Ground-state bootstrap of coupled anharmonic modes

On the whole of ℝ², with ħ = 1, H = ½(p_x² + p_y²) + V and
  V = −0.5x² + 0.5x⁴ + 0.1y⁴ − 0.5x − 0.25xy².
Bound the ground energy E₀ on both sides.

Bounds, including derived ones, are rounded outwards (lower ones down, upper ones up). Widths and growth factors come from the printed numbers, and keep two significant digits.

The ground state is invariant under y → −y. The partial derivatives of V are
  V_x = 2x³ − 0.25y² − x − 0.5
  V_y = 0.4y³ − 0.5xy
Stationarity, ⟨[H, O]⟩ = 0, gives
  O = xp_x: ⟨p_x²⟩ = 2⟨x⁴⟩ − 0.25⟨xy²⟩ − ⟨x²⟩ − 0.5⟨x⟩
  O = yp_y: ⟨p_y²⟩ = 0.4⟨y⁴⟩ − 0.5⟨xy²⟩
  O = p_x: 2⟨x³⟩ − 0.25⟨y²⟩ − ⟨x⟩ − 0.5 = 0
So E₀ = ⟨ε⟩, with ε = 1.5x⁴ + 0.3y⁴ − 0.625xy² − x² − 0.75x.

Every state has ⟨O†O⟩ ≥ 0, and the ground state also has ⟨O†[H, O]⟩ ≥ 0, as O cannot lower its energy. For O = ∂_x + W, with a polynomial W, these are ⟨P⟩ ≥ 0 and ⟨N⟩ ≥ 0, where
  P = xV_x + W² − W_x, N = ½V_xx − 2WV_x + 0.5|∇W|², and likewise in the other variables.

From below:
  O = ∂_x − 0.3 + 0.5x + 0.6x² − 0.3y²: P₁ = 2.36x⁴ − 0.36x²y² + 0.09y⁴ + 0.6x³ − 0.55xy² − 1.11x² + 0.18y² − 2x − 0.41
  O = ∂_y + 0.5y: P₂ = 0.4y⁴ − 0.5xy² + 0.25y² − 0.5
  ε − 0.5P₁ − 0.5P₂ = 0.32x⁴ + 0.18x²y² + 0.055y⁴ − 0.3x³ − 0.1xy² − 0.445x² − 0.215y² + 0.25x + 0.455
This equals 0.18 + vᵀGv, where the positive pivots of G's Gaussian elimination show that it is a sum of squares:
  v = (y², x², x, 1), G = [0.055, 0.09, −0.05, −0.1075; 0.09, 0.32, −0.15, −0.26; −0.05, −0.15, 0.075, 0.125; −0.1075, −0.26, 0.125, 0.275], pivots ≈ 0.055, 0.17, 0.0026, 0.011
Hence E₀ ≥ 0.18.

From above:
  O = ∂_x + 2x: N₃ = −8x⁴ + xy² + 7x² + 2x + 1.5
  O = ∂_y + 1.3y: N₄ = −1.04y⁴ + 1.3xy² + 0.6y² − 0.25x + 0.845
  −ε − 0.26N₃ − 0.33N₄ − 0.3V_x = 0.58x⁴ + 0.0432y⁴ − 0.6x³ − 0.064xy² − 0.82x² − 0.123y² + 0.6125x − 0.51885
This equals −1.06 + vᵀGv:
  v = (y², x², x, 1), G = [0.0432, 0, −0.032, −0.0615; 0, 0.58, −0.3, −0.5; −0.032, −0.3, 0.18, 0.30625; −0.0615, −0.5, 0.30625, 0.54115], pivots ≈ 0.043, 0.58, 0.0011, 0.019
Hence E₀ ≤ 1.06.

Give weight 1 to x and y and weight 2 to each momentum. Both conditions, for all O up to a total weight, and stationarity, for products of two such O, form a semidefinite program in the moments. Its least and greatest ⟨H⟩ bound E₀, and its duals are checked exactly. The width between the bounds is relative to the zero-point energy, E₀ − min V ≈ 1.12.

constraints | free moments | lower | upper | width | seconds
⟨V⟩ with position moments only | 8 | −0.6602 | none | — | 0.02
weight 2, without ⟨O†[H, O]⟩ ≥ 0 | 7 | 0.207 | none | — | 0.03
weight 2 (8 operators) | 10 | 0.207 | 1.005 | 0.71 | 0.04
weight 3 (16 operators) | 20 | 0.450 | 0.521 | 0.063 | 0.07
weight 4 (30 operators) | 30 | 0.461322 | 0.4640 | 0.0024 | 0.1
weight 5 (50 operators) | 48 | 0.46141514 | 0.4614209 | 5.1×10⁻⁶ | 0.4
weight 6 (80 operators) | 65 | 0.46141548 | 0.46141555 | 6.3×10⁻⁸ | 2

Trial states give E₀ ≤ 0.4677 (Hartree product) and E₀ ≤ 0.46141550 (44 oscillator states a variable). The bootstrap's upper bound passes the first at weight 4.

With constraints left out at weight 4, each bound's distance from the opposite end of the best interval, [0.46141548, 0.46141550], grows by the factor in brackets:

restriction | lower | upper
momenta appear in no product | 0.442 (×210) | 0.973 (×200)
no product of two momenta | 0.46091 (×5.4) | 0.4651 (×1.4)
no O above weight 2 mixes variables | 0.46093 (×5.2) | 0.474 (×4.9)
no O of weight 4 acts on x | 0.4528 (×92) | 0.495 (×13)
no O of weight 4 acts on y | 0.4593 (×23) | 0.488 (×10)

The same constraints bound other means. The further columns are uncertified.

mean of | certified at weight 4 | a loose optimum at weight 2, without ⟨O†[H, O]⟩ ≥ 0 | Hartree product state
x | [0.4879, 0.4941] | 0.26 | 0.49
x² | [0.6119, 0.6145] | 0.69 | 0.61
y² | [0.7303, 0.7378] | 0.98 | 0.72
x²y² | [0.4880, 0.4947] | 0.67 | 0.44
x⁴ | [0.8471, 0.8532] | 0.64 | 0.84
p_x² | [0.7364, 0.7425] | 0.40 | 0.74

The covariance of x² and y² is in [0.034, 0.048], so they are correlated. O = y + 0.1xy − 0.01x²y − 0.05y³ has zero mean, ⟨O[H, O]⟩ ≤ 0.4494 and ⟨O²⟩ ≥ 0.6672, so E₁ − E₀ ≤ 0.674 (diagonalization gives 0.665). The harmonic approximation min V + ½Σω, with min V ≈ −0.660 and ω ≈ 0.94, 2.14, gives 0.88, which is provably too high.